21 particles with the Coulomb repulsion 1/r in a periodic 2D cell

21 identical classical particles lie in a periodic cell of area 21, which is a square. They and their images interact by v(r) = 1/r, in a uniform neutralizing background. Enclose e₀, the least value of the energy per particle e.

Bounds, including those on the frustration, are rounded outwards (lower ones down, upper ones up) after allowing for numerical error, which can move even a round value. Gaps come from the printed bounds.

The edges are 4.583, 4.583, and the wave exp(2πik·x) with indices (n₁ n₂) has k² = q/21, where q = n₁² + n₂². Take Ewald's split v = s + w with s = erfc(√π r)/r, and let a hat denote the Fourier transform. Then e = b + ½ Σ s(r) + ½ Σ m ŵ(k). The first sum is over a particle's partners and images, averaged over particles, and the second over k ≠ 0, with m = |Σ exp(2πik·x)|²/441. The constant is b = [−ŝ(0) − w(0)]/2 = −2. Both sums are nonnegative, so e₀ ≥ −2.0001.

A Bravais lattice fits if its reciprocal basis has integer indices with determinant ±21. The best found are:
basis | q | first three r (partners) | ½ Σ s | ½ Σ m ŵ | e, at most
(3 3) (2 −5) | 18, 29 | 0.926 (2), 1.175 (4), 1.759 (4) | 0.02743 | 0.02743 | −1.9451
(3 −3) (4 3) | 18, 25 | 0.926 (2), 1.091 (2), 1.327 (2) | 0.0284 | 0.0284 | −1.9432
(1 4) (5 −1) | 17, 26 | 0.9 (2), 1.113 (2), 1.397 (2) | 0.0321 | 0.0321 | −1.9358
(2 −3) (5 3) | 13, 34 | 0.787 (2), 1.272 (2), 1.464 (2) | 0.0632 | 0.0632 | −1.8736
The best of 304 numerical descents is lower by 0.0082. A particle's nearest partners average 0.19 at 0.95, 0.38 at 0.97–0.98, 2.38 at 0.99–1.05, 0.57 at 1.07–1.08, 0.48 at 1.10–1.11 and 1.14 at 1.15–1.17, and its verified energy gives e₀ ≤ −1.9533.

Following Delsarte and Yudin, move a function g(x) = Σ g_k cos(2πk·x)/21 from the first sum to the second. Both stay nonnegative if g lies below s summed over images and g_k ≥ −ŵ(k), and the bound rises by [g₀ − g(0)]/2. Linear programs find g, and Taylor bounds on boxes prove the inequality. Gaps are relative to the 0.0467 between b and the upper bound. Unused waves have g_k = 0, so their ½ Σ m ŵ is dropped, which is listed for the best trial on the same scale. The relaxed (dual) optimum can give an unused wave an impossible m ≤ −0.002, and the first with k² < 5.5 is named.
q up to | waves | lower bound | gap | dropped | violated | seconds
5 | 20 | −1.9954 | 90% | 50% | m(2 2) = −0.74 | 0.1
13 | 44 | −1.9812 | 60% | 47% | m(4 1) = −0.14 | 0.1
20 | 68 | −1.9790 | 55% | 24% | m(4 4) = −0.042 | 0.2
45 | 144 | −1.9596 | 13% | under 0.1% | m(6 4) = −0.14 | 0.3
68 | 220 | −1.9591 | 12% | under 0.1% | m(9 1) = −0.020 | 0.5
104 | 332 | −1.9591 | 12% | under 0.1% | m(10 3) = −0.041 | 0.5
So −1.9591 ≤ e₀ ≤ −1.9533.

Some waves of the best certificate, with m averaged over those related by symmetry (uncertified; 0 means zero within the solvers' tolerance):
indices | number | q | k | ŵ | ŵ + g_k | m, relaxed | m, trial
(1 0) | 4 | 1 | 0.218 | 2.68 | 2.69 | 0 | 1×10⁻⁵
(1 1) | 4 | 2 | 0.309 | 1.42 | 1.43 | 0 | 7×10⁻⁵
(2 0) | 4 | 4 | 0.436 | 0.628 | 0.616 | 0 | 3×10⁻⁵
(2 1) | 8 | 5 | 0.488 | 0.454 | 0.435 | 0 | 6×10⁻⁵
(2 2) | 4 | 8 | 0.617 | 0.197 | 0.171 | 0 | 0.0010
(3 0) | 4 | 9 | 0.655 | 0.154 | 0.127 | 0 | 0.0002
(3 1) | 8 | 10 | 0.690 | 0.121 | 0.0923 | 0 | 0.0001
(3 2) | 8 | 13 | 0.787 | 0.0618 | 0.0348 | 0 | 0.0043
(4 0) | 4 | 16 | 0.873 | 0.0328 | 0.0110 | 0 | 0.0017
(4 1) | 8 | 17 | 0.900 | 0.0268 | 0.00655 | 0 | 0.014
(3 3) | 4 | 18 | 0.926 | 0.0219 | 0.0039 | 0 | 0.012
(4 2) | 8 | 20 | 0.976 | 0.0148 | 0 | 0.12 | 0.14
(4 3) | 8 | 25 | 1.091 | 0.00572 | 0 | 0.29 | 0.27
(5 0) | 4 | 25 | 1.091 | 0.00572 | 0 | 0.23 | 0.30
(5 1) | 8 | 26 | 1.113 | 0.00475 | 0 | 0.21 | 0.066
(5 2) | 8 | 29 | 1.175 | 0.00274 | 0 | 0.023 | 0.030
(4 4) | 4 | 32 | 1.234 | 0.00160 | 0.0018 | 0 | 0.0090
(5 3) | 8 | 34 | 1.272 | 0.00112 | 0.0020 | 0 | 0.0027
(6 0) | 4 | 36 | 1.309 | 0.000787 | 0.0024 | 0 | 0.044
Over all waves, and from unrounded values, the trial's ½ Σ (ŵ + g_k) m is 54% of the gap, with 11% from (3 2), and its pairs' s − g is the rest.

The infinite triangular crystal has e = −1.96052. This cell provably frustrates it, by between 0.0014 and 0.0073 per particle.